The two lowest ¹Pᵉ levels of Fe²²⁺, by Lehmann's method

Fe²²⁺ has four electrons around a clamped point nucleus of charge Z = 26. In the continuum, H = Σᵢ(pᵢ²/2 − 26/rᵢ) + Σᵢ<ⱼ 1/rᵢⱼ hartree. The sector ¹Pᵉ has spin 0, L = 1 and even parity, with multiplets at E₁ ≤ E₂ ≤ …. Enclose E₁ and E₂.

Bounds and ranges are rounded outwards (lower ends down, upper ends up), with c and η rounded up. Gaps and the last table's ranges come from the printed numbers.

For a large nuclear charge Z, first-order perturbation theory gives:
order as Z → ∞ | configuration | energy | at Z = 26
1 | 1s²2p3p | −(85/72)Z² + 1.3878Z | −761.97
2 | 1s²2p4p | −(37/32)Z² + 1.2659Z | −748.71
3 | 1s²2p5p | −(229/200)Z² + 1.2060Z | −742.66

Lehmann's method needs a proved count of the ¹Pᵉ levels below some ρ. Bazley's inequality 1/r₁₂ ≥ P(P r₁₂ P)⁻¹P gives solvable Hamiltonians below H, where P projects on pairs from a set of hydrogenic and compact Slater-type orbitals. All omitted orbitals of each l are lowered to the first of them (marked ≥) and feel no repulsion, so the lowest state that uses one is infinitely degenerate, and caps every bound.
orbitals | states | cap (core + omitted orbitals) | E₁ ≥ | E₂ ≥ | E₃ ≥
no repulsion | – | – | −798.056 | −781.625 | −774.02
1s, 2p–5p | 126 | ²P° + ≥6p at −747.580 | −769.186 | −755.538 | −749.340
1s, 2p–5p + 5 compact | 1122 | ²P° + ≥6p at −743.056 | −764.330 | −750.887 | −744.779
1s, 2p–6p + 9 compact | 5791 | ²P° + ≥7p at −740.116 | −763.727 | −750.312 | −744.186
1s, 2p–6p + 25 compact | 108499 | ²P° + ≥7p at −739.750 | −763.222 | −749.825 | −743.735

From above, 500 Gaussians exp(−Σ aᵢⱼ rᵢ·rⱼ) times one component of u × v, with u and v linear in the rᵢ, projected on ¹Pᵉ, give E₁ ≤ −762.85855 and E₂ ≤ −749.4655. E₁ and E₂ are at least 13 apart; E₂ and E₃ are at least 5.7 apart. So exactly two levels lie below ρ = −743.735.

If (H − x)(H − ρ)/(H + c) is negative on a j-dimensional trial space, with H + c > 0, at least j levels lie between x and ρ. For normalized Ritz vectors ψᵢ with values Uᵢ, the inverse is needed only on Rᵢ = (H − Uᵢ)ψᵢ, and only from above (Goerisch). Split H into kinetic and potential energy, T + V. In this sector H ≥ −763.222, so a dilation gives 0.86T + V ≥ −763.222/0.86. Hence H + c ≥ 0.14(T + 400) for c = 944 ≥ 0.14 × 400 + 763.222/0.86. Heat kernels then give a matrix η ≥ ⟨Rᵢ,(T + 400)⁻¹Rⱼ⟩. As (ρ + c)/0.14 ≤ 1440, level i loses about 1440ηᵢᵢ/(ρ − Uᵢ) while that is well below the spacings. Otherwise a higher vector's loss can drag down the levels beneath it. The proved bounds solve the whole 2×2 problem, in ball arithmetic.
15 Gaussians (3.4 s):
  U₁ = −760.705, ‖R₁‖² = 101000, η₁₁ = 1.73, proved E₁ ≥ −902
  U₂ = −747.218, ‖R₂‖² = 98400, η₂₂ = 1.73, proved E₂ ≥ −839.0
50 Gaussians (14 s):
  U₁ = −762.751, ‖R₁‖² = 31400, η₁₁ = 0.0769, proved E₁ ≥ −770.90
  U₂ = −749.340, ‖R₂‖² = 32100, η₂₂ = 0.0933, proved E₂ ≥ −768.0
180 Gaussians (130 s):
  U₁ = −762.856, ‖R₁‖² = 7530, loss ≈ 1440 × 0.00239/19.1 = 0.18, proved E₁ ≥ −763.036
  U₂ = −749.461, ‖R₂‖² = 7770, loss ≈ 1440 × 0.00344/5.73 = 0.86, proved E₂ ≥ −750.317
500 Gaussians (960 s):
  U₁ = −762.85855, ‖R₁‖² = 1590, loss ≈ 1440 × 1.31×10⁻⁴/19.1 = 0.0099, proved E₁ ≥ −762.86829
  U₂ = −749.4655, ‖R₂‖² = 1680, loss ≈ 1440 × 1.96×10⁻⁴/5.73 = 0.049, proved E₂ ≥ −749.5144

Lower bounds with 500 Gaussians, and gaps relative to binding energies of about 30.3 and 16.9:
method | E₁ | E₂
comparison Hamiltonian | −763.222 (1.2%) | −749.825 (2.1%)
Lehmann without the weight 1/(H + c) | −1043 (925%) | −845.9 (571%)
one vector, ρ = the next comparison level | −762.8724 (0.046%) | −749.5144 (0.29%)
one vector, ρ = the bound just proved for the level above | −762.8721 (0.045%) | −749.5144 (0.29%)
both vectors together | −762.86829 (0.032%) | −749.5144 (0.29%)
For E₁, moving ρ from −749.825 to −743.735 by including the higher vector narrows the gap by a factor of 1.4.

A core with L = 0 and even parity can't couple with a free electron to Pᵉ. The ¹Pᵉ continuum starts at the lowest ²P° level of Fe²³⁺, which a separate calculation puts in [−732.6009, −732.5996]. The best enclosures follow, with each binding energy also written as 264.5/ν². The last two columns are the trial states', and uncertified.
i | Eᵢ | Eᵢ − E₁ | binding | ν | ⟨Σrᵢ⟩ | repulsion
1 | [−762.86829, −762.85855] | 0 | [30.257, 30.269] | [2.95606, 2.95665] | 0.853 | 34.31
2 | [−749.5144, −749.4655] | [13.344, 13.403] | [16.864, 16.915] | [3.9543, 3.9604] | 1.30 | 31.40